Free energy of the four-level solid-on-solid model on the honeycomb lattice

The infinite honeycomb lattice has sites A and B in each cell (x,y). The bonds are A–B, A–B(−1,0), A–B(0,−1) and their translates, where a bare letter means cell 0. Each site has a height h = 0 to 3, with steps gᵢⱼ = |hᵢ − hⱼ|, and eᵢ is 1 at either wall (h = 0 or 3) and 0 between them. The Boltzmann weight has a factor (3/5)^gᵢⱼ for each bond and 3^eᵢ for each site. Z sums these weights on a box of N sites with free boundaries. Bound p = lim (ln Z)/N, which is −βf per site.

Bounds are rounded outwards (lower ones down, upper ones up). Gaps and percentages come from the printed numbers.

Give the states 0, 1, 2, 3 independent probabilities (109/126, 2/21, 1/42, 1/63) on every site. By Gibbs–Bogoliubov, p is at least any state's entropy plus its mean log weight, here 0.50408 + 0.51134 ln(3/5) + (37/42) ln 3, so p ≥ 1.2106.

Order the sites by y, then x, then letter, and write the weight as a product of one factor W per site, which depends on that site and on a few earlier ones, its shield. Summing over the last site turns its W into a number R(shield), and so on backwards, so each site multiplies Z by between min R and max R. Moving a positive factor from some sites in one W to their translates in another leaves p unchanged, and can make R more even. Each site is numbered 0, and its shield 1, 2, … is the first k of its list, but always includes those before the semicolon, with which it interacts.
A: B(−1,0), B(0,−1); B(1,−1), B(2,−1), B(3,−1), B(−2,0)
B: A; B(1,−1), B(−1,0), B(2,−1), B(3,−1), B(−2,0)
Shield states are listed up to reflecting the heights.

With nothing moved, only the sites that interact with site 0 matter.
A: W = (3/5)^(g₀₁ + g₀₂) · 3^e₀, so R(00) = 3.000 + 0.360 + 0.130 + 0.140 = 3.630, R(01) = R(10) = 1.800 + 0.600 + 0.216 + 0.233 = 2.849, R(02) = R(13) = 1.080 + 2×0.360 + 0.389 = 2.189, R(03) = 2×0.648 + 2×0.216 = 1.728, R(11) = 1.080 + 1 + 0.360 + 0.389 = 2.829, R(12) = 2×0.648 + 2×0.600 = 2.496.
B: W = (3/5)^g₀₁ · 3^e₀, so R(0) = 3 + 3/5 + 9/25 + 81/125 = 576/125, R(1) = 9/5 + 1 + 3/5 + 27/25 = 112/25.
Hence, rounding outwards, 1.728 × 112/25 ≤ e^(2p) ≤ 3.630 × 576/125, and 1.023 ≤ p ≤ 1.409.

At k = 2, move factors from 1 of A to 0 of B and 1,2 of A to 0,2 of B.
A: W = (3/5)^(g₀₁ + g₀₂) · 3^e₀ · (13/14)^e₁ · (6/5)^g₁₂, so R(00) = 3.370, R(01) = 3.175, R(02) = 2.927, R(03) = 2×1.0398 + 2×0.3466 ≈ 2.773, R(10) = 2.160 + 0.720 + 0.259 + 0.280 = 3.419, R(11) = 2.829, R(12) = 2.995, R(13) = 3.152.
B: W = (3/5)^g₀₁ · 3^e₀ · (14/13)^e₀ · (5/6)^g₀₂, so R(00) = 3.231 + 0.500 + 0.250 + 0.404 = 4.385, R(01) = 4.077, R(02) = 3.685, R(03) = 1.8697 + 0.4167 + 0.3000 + 0.6978 ≈ 3.284, R(10) = 3.862, R(11) = 3.923, R(12) = 3.749, R(13) = 3.479.
Hence, rounding outwards, 2.772 × 3.284 ≤ e^(2p) ≤ 3.420 × 4.385, and 1.104 ≤ p ≤ 1.354.

At k = 3, move factors from 1 of A to 0 of B; 2 of A to 0 of B; 1 of B to 0 of A; 1,2 of A to 0,2 of B and 1,2 of B to 0,3 of A.
A: W = (3/5)^(g₀₁ + g₀₂) · 3^e₀ · (12/13)^(e₁ + e₂) · (15/14)^e₀ · (11/9)^g₁₂ · (11/12)^g₀₃. The 32 sums run from R(113) = 0.891 + 0.840 + 0.330 + 0.417 = 2.478 to R(010) = 2.1758 + 0.6205 + 0.2048 + 0.2172 ≈ 3.218.
B: W = (3/5)^g₀₁ · 3^e₀ · (13/12)^(2e₀) · (14/15)^e₁ · (9/11)^g₀₂ · (12/11)^g₁₂. The 32 sums run from R(110) = 1.7284 + 1 + 0.4909 + 0.8485 ≈ 4.068 to R(100) = 2.305 + 0.893 + 0.438 + 0.757 = 4.393.
Hence, rounding outwards, 2.478 × 4.067 ≤ e^(2p) ≤ 3.219 × 4.393, and 1.155 ≤ p ≤ 1.325.

Next, arbitrary moved factors are optimized for each side separately, the lower one by a local search, which tries breaking the symmetry only up to k = 5. The upper bound is then the Markov entropy decomposition, which replaces the entropy per site by that of a site given its shield. Gaps are relative to Δ = p − 0.9778, the gain over uniformly random states, which is 0.280 at the midpoint of the best bounds.
k | shield states | p ≥ | p ≤ | gap/Δ | time
1 | 10 | 1.234 | 1.379 | 52% | 0.1 s
2 | 16 | 1.242 | 1.317 | 27% | 0.1 s
3 | 64 | 1.246 | 1.292 | 16% | 0.3 s
4 | 256 | 1.250 | 1.273 | 8.2% | 0.7 s
5 | 1,024 | 1.251 | 1.270 | 6.8% | 6 s
6 | 4,096 | 1.251 | 1.265 | 5.0% | 33 s

Adding B(2,−1) for A and B(2,−1) for B at k = 4 divides the gap by 2.0, while adding B(3,−1) for A and B(3,−1) for B at k = 5 removes 17% of it. The Bethe approximation, 1.2491, lies 0.68% of Δ below the best lower bound. At k = 4, the upper bound is 1.409 with nothing moved, 1.379 with one-site factors, 1.274 with pairs and 1.273 with triples, as with all factors.

The local distribution that attains the k = 6 upper bound has, uncertified, ⟨gᵢⱼ⟩ = 0.595 and ⟨eᵢ⟩ = 0.808, against 0.341 and 0.881 in the product state. With the weight 3^(eᵢ) changed to w^(eᵢ), w = 9/4 gives p ≤ 1.046 and w = 4 gives p ≤ 1.508. As p is convex in ln w, with slope ⟨eᵢ⟩, chords to p ≥ 1.251 prove 0.71 ≤ ⟨eᵢ⟩ ≤ 0.90, averaged over sites.